Ising model on the stuffed honeycomb lattice, with J₁, J₁′, W and h

The infinite stuffed honeycomb lattice consists of the integer points (x, y), of type A where x − y is divisible by 3 and B elsewhere, with metric R² = x² + xy + y². Each site has a spin σ = ±1, and H = Σ J σᵢσⱼ + Σ W σᵢσⱼσₖ − Σ h σᵢ, counting each pair once, with couplings labelled by symmetry class. W acts on every image of the equilateral triangle (0,0), (1,0), (0,1) (2 per site).

class | R² | example | pairs per site
1 | 1 | (0,0) to (1,0), A–B | 2
1′ | 1 | (1,0) to (0,1), B–B | 1

Bound the ground-state energy per site, E₀, for (J₁, J₁′, W, h) = (−3, 3, −1, 1), (4, 3, 1, 1) and (−5, −4, 2, 2).

With spatial averages M = ⟨σ⟩, C = ⟨σᵢσⱼ⟩ and T = ⟨σᵢσⱼσₖ⟩, the energy per site is E = 2J₁C₁ + J₁′C₁′ + 2WT − (1/3)hM_A − (2/3)hM_B. An inequality that holds in every state of a small cluster can be averaged over all the cluster's symmetry images. That makes it a linear constraint on these moments in any configuration, periodic or not. Below, a, b, c, … are the values on a cluster's sites, in order, and brackets give the classes of their pairs. Each step adds a constraint that the last optimum violates, and minimizes E again. The steps were picked from a wider search, with the final certificate known.

For (−3, 3, −1, 1), E = −(1/3)M_A − (2/3)M_B − 6C₁ + 3C₁′ − 2T. Term by term, E ≥ −12 at the moments (M_A, M_B, C₁, C₁′, T) = (1, 1, 1, −1, 1).
On the pair a (1,0), b (0,1) [types BB; in class 1′], L₁ = ⟨(1−a)(1−b)⟩ = 1 − 2M_B + C₁′ ≥ 0. It was −2 at the last optimum; now linear programming gives E ≥ −34/3 at (1, 0, 1, −1, 1).
On (0,0), (1,0) [types AB; in class 1], L₂ = ⟨(1−a)(1+b)⟩ = 1 − M_A + M_B − C₁ ≥ 0. It was −1; now E ≥ −11 at (0, 0, 1, −1, 1).
On the equilateral triangle a (0,0), b (1,0), c (0,1) [types ABB; ab, ac in class 1; bc in 1′], ⟨(b+c−a)²⟩ = 3 − 4C₁ + 2C₁′ ≥ 1, as the sum is odd, so L₃ = 1 − 2C₁ + C₁′ ≥ 0. It was −2; now E ≥ −6 at (1, 1, 1, 1, 1).
The certificate is E + 6 = (1/3)L₁ + (8/3)L₃ + (1/3)(1 − M_A) + (2/3)(1 − C₁) + 2(1 − T), in which no term is negative. From above, a search of periodic cells suggests σ = +1 everywhere. Per cell 0 of 6 and 0 of 3 pairs are antiparallel, which matches the optimum, so E₀ = −6.
Relative to the ordering energy (a uniformly random configuration’s energy minus this one’s), 6, the gap went 100%, 89%, 83%, 0, and dropping one constraint reopens it to 83% (L₃). Dropping just L₁ costs nothing. For general couplings the multipliers are h/3 on L₁, (3J₁′ − h)/3 on L₃, h/3 on (1 − M_A), (2h − 6J₁ − 6J₁′)/3 on (1 − C₁) and −2W on (1 − T). Varying h alone, the proof holds for 0 ≤ h ≤ 9.

For (4, 3, 1, 1), E = −(1/3)M_A − (2/3)M_B + 8C₁ + 3C₁′ + 2T. With L₁ to L₃, E ≥ −40/3 at (1, 0, −1, −1, −1).
On the sites of L₂, L₄ = ⟨(1−a)(1−b)⟩ = 1 − M_A − M_B + C₁ ≥ 0. It was −1; now E ≥ −13 at (0, 0, −1, −1, −1).
On the sites of L₃, (a+b+c)² ≥ 1 gives L₅ = 1 + 2C₁ + C₁′ ≥ 0. It was −2; now E ≥ −22/3 at (−1, 1, −1, 1, −1).
The certificate is E + 22/3 = (1/6)L₁ + (1/3)L₄ + (17/6)L₅ + 2(1 + C₁) + 2(1 + T). Take σ = −1 on type A and σ = +1 on type B. Per cell 6 of 6 and 0 of 3 pairs are antiparallel, which matches the optimum, so E₀ = −22/3.
Relative to the ordering energy, 22/3, the gap went 82%, 77%, 0, and dropping one constraint reopens it to 9.1% (L₄) or 77% (L₅). Dropping just L₁ costs nothing. As M_A = −1 + (1/2)L₁ − L₄ − (1/2)L₅ + 2(1 + C₁), and M_A ≥ −1 always, any configuration within ε of E₀ has −1 ≤ M_A ≤ −1 + 3ε.

For (−5, −4, 2, 2), E = −(2/3)M_A − (4/3)M_B − 10C₁ − 4C₁′ + 4T. With L₁ to L₅, E ≥ −20 at (1, 1, 1, 1, −1).
On (0,0), (1,0), (0,1) [types ABB; bc in class 1′; abc in T], ⟨(1−a)(1−b)(1+c) + (1−a)(1+b)(1−c)⟩ = 2 − 2M_A − 2C₁′ + 2T, so L₆ = 1 − M_A − C₁′ + T ≥ 0. It was −2; now E ≥ −56/3 at (−1, 1, 1, 1, −1).
On the sites of L₂, L₇ = ⟨(1+a)(1−b)⟩ = 1 + M_A − M_B − C₁ ≥ 0. It was −2; now E ≥ −16 at (−1, −1, 1, 1, −1).
The certificate is E + 16 = 2L₆ + (4/3)L₇ + (26/3)(1 − C₁) + 2(1 − C₁′) + 2(1 + T). Take σ = −1 everywhere. Per cell 0 of 6 and 0 of 3 pairs are antiparallel, which matches the optimum, so E₀ = −16.
Relative to the ordering energy, 16, the gap went 25%, 17%, 0, and dropping one constraint reopens it to 25% (L₆) or 17% (L₇). For general couplings the multipliers are h on L₆, 2h/3 on L₇, (−6J₁ − 2h)/3 on (1 − C₁), −J₁′ − h on (1 − C₁′) and 2W − h on (1 + T). Varying J₁′ alone, the proof holds for J₁′ ≤ −2.

The searches whose results were kept took 0.3 s.